The ground-state spin of Fe₆ as a sulfide-bridged octahedron

Sites 1, 3, 4, 5 are Fe²⁺ (s = 2); sites 2, 6 are Fe³⁺ (s = 5/2). H = Σ J Sᵢ·Sⱼ over 12 bonds (model values, cm⁻¹):
J = 250 on 2–6
J = 150 on 1–3, 1–5, 3–4, 3–5, 4–5
J = 100 on 1–2, 1–6, 2–3, 2–4, 4–6, 5–6
Without diagonalizing, which total spin from 0 to 13 has the least energy E(S)? M is the total Sᶻ.

Bounds, including those in the coupled state's steps, are rounded outwards (lower ones down, upper ones up) unless marked “about”. Differences and the percentage come from the printed bounds.

Lieb–Mattis fails on the loop 1–2–3–1, with its 3 antiferromagnetic bonds. A best collinear state turns 2, 3, 5 down and frustrates 1–6, 2–3, 3–5, 4–6, for an energy −7562.5 + 2×2100 = −3362.5 and |M| = 0.

S(A) sums the spins on the sites A, and a ⊗ b → c gives the sizes of two spins and of their sum. In a coupled state Sᵢ acts as gᵢS(A) (projection theorem), with g = 1 at first. Joining A to B adds the energy K times the product S(A)·S(B), where K = Σ J gᵢgⱼ over the bonds between them:
  Align S(1,4) to 4: g = 1/2.
  Align S(2,5) to 9/2: g = 4/9 for s = 2 and 5/9 for s = 5/2.
  Align S(3,6) to 9/2: g = 4/9 for s = 2 and 5/9 for s = 5/2.
  S(2,5) with S(3,6), 9/2 ⊗ 9/2 → 3: product (12 − 24.75 − 24.75)/2 = −18.75, K = 2×100×(4/9)×(5/9) + 250×(5/9)×(5/9) + 150×(4/9)×(4/9) = 12650/81, energy < −2928.2; g scales by 1/2 and 1/2.
  S(1,4) with S(2,3,5,6), 4 ⊗ 3 → 1: product (2 − 20 − 12)/2 = −15, K = 4×100×(5/18)×(1/2) + 4×150×(2/9)×(1/2) = 1100/9, energy −5500/3.
So min E ≤ −2928.2 − 5500/3 < −4761.5, with S = 1. A matrix-product state certifies E(0) ≤ −5104.3. Any sector with a lower bound above that is out.

Split H − 650M into solvable pieces, whose minima add up to a lower bound. M′ is a piece's own M:
  150 S₂·S₆ − 150M′ is least at 5/2 ⊗ 5/2 → 0: 150×(−8.75) − 150×0 = −1312.5
  6.25 S₃·S(1,4) − 25M′ is least at 2 ⊗ 4 → 3: 6.25×(−7) − 25×3 = −118.75; likewise S₅·S(1,4)
  25 S(1,2,3)² − 125M′ is least at spin 3/2: 25×3.75 − 125×(3/2) = −93.75; likewise S(1,5,6)², S(2,3,4)² and S(4,5,6)²
  25 S(1,2,6)² − 125M′ is least at spin 2: 25×6 − 125×2 = −100; likewise S(2,4,6)²
  37.5 S(1,3,5)² − 150M′ is least at spin 1: 37.5×2 − 150×1 = −75; likewise S(3,4,5)²
  18.75 S(1,4)·S(3,5) − 75M′ is least at 4 ⊗ 4 → 3: 18.75×(−14) − 75×3 = −487.5
Bonds in several pieces get their full J: 2×50 = 100 on 1–2, 2–3; 75 + 50 + 18.75 + 6.25 = 150 on 1–3; 150 + 2×50 = 250 on 2–6; 2×75 = 150 on 3–5 (and bonds equivalent by symmetry). The pieces' fields total 150 + 3×125 + 75 + 2×25 = 650 on 1, 4; 150 + 4×125 = 650 on 2, 6; 2×150 + 2×125 + 75 + 25 = 650 on 3, 5. Subtract the squares' s(s+1) terms, 4600. The sum is −1312.5 − 2×118.75 − 4×93.75 − 2×100 − 2×75 − 487.5 − 4600 = −7362.5, so at M = S, E(S) ≥ −7362.5 + 650S. That reaches −5104.3 at S ≈ 3.47, and excludes S ≥ 4.

A moment bound minimizes ⟨H⟩ requiring only ⟨O†O⟩ ≥ 0 for spin polynomials O of a given degree (at degree 3, scalars and vectors on connected sites), and that S² acts as S(S+1) in the moments used. Optimality adds two facts about a sector's lowest state: ⟨[H, Sᵢ·Sⱼ×Sₖ]⟩ = 0, and ⟨[O, [H, O]]⟩ ≥ 0 for O = Σ c Sᵢ·Sⱼ. Certified bounds on E(S) (costs are for S = 0), with a dash where one wasn't run:
S | multiplets | degree 1 (7 moments, <0.1 s) ≥ | degree 2 (51, <0.1 s) ≥ | + optimality (51, 0.1 s) ≥ | + degree 3 (253, 9 s) ≥ | trial ≤
0 | 75 | −5927.6 | −5122.7 | −5118.5 | −5104.6 | −5104.3
1 | 211 | −5926.2 | −5072.2 | −5069.5 | −5057.6 | −5057.2
2 | 311 | −5726.8 | −4859.4 | – | – | –
3 | 363 | −5373.3 | −4494.2 | – | – | –
The spins not listed are already excluded.

Degree 1 removes none; degree 2 removes S = 1, 2 and 3. E(0) is enclosed to 0.3 cm⁻¹ (0.0059% of 5104.3). So the ground state has S = 0, as the collinear state suggests. The lowest level of another spin lies between −5057.6 + 5104.3 = 46.7 and −5057.2 + 5104.6 = 47.4 cm⁻¹ higher. In H − hM, no higher spin crosses before h = 46.7 cm⁻¹, about 50 T at g = 2 (0.9337 cm⁻¹ per tesla).

Uncertified, symmetrized ⟨Sᵢ·Sⱼ⟩ at S = 0 in the last relaxation (trial state in brackets), for one bond of each symmetry class: −1.31 (−1.31) on 1–2, −3.69 (−3.69) on 1–3, −2.77 (−2.77) on 2–3, −7.35 (−7.35) on 2–6, 0.18 (0.17) on 3–5.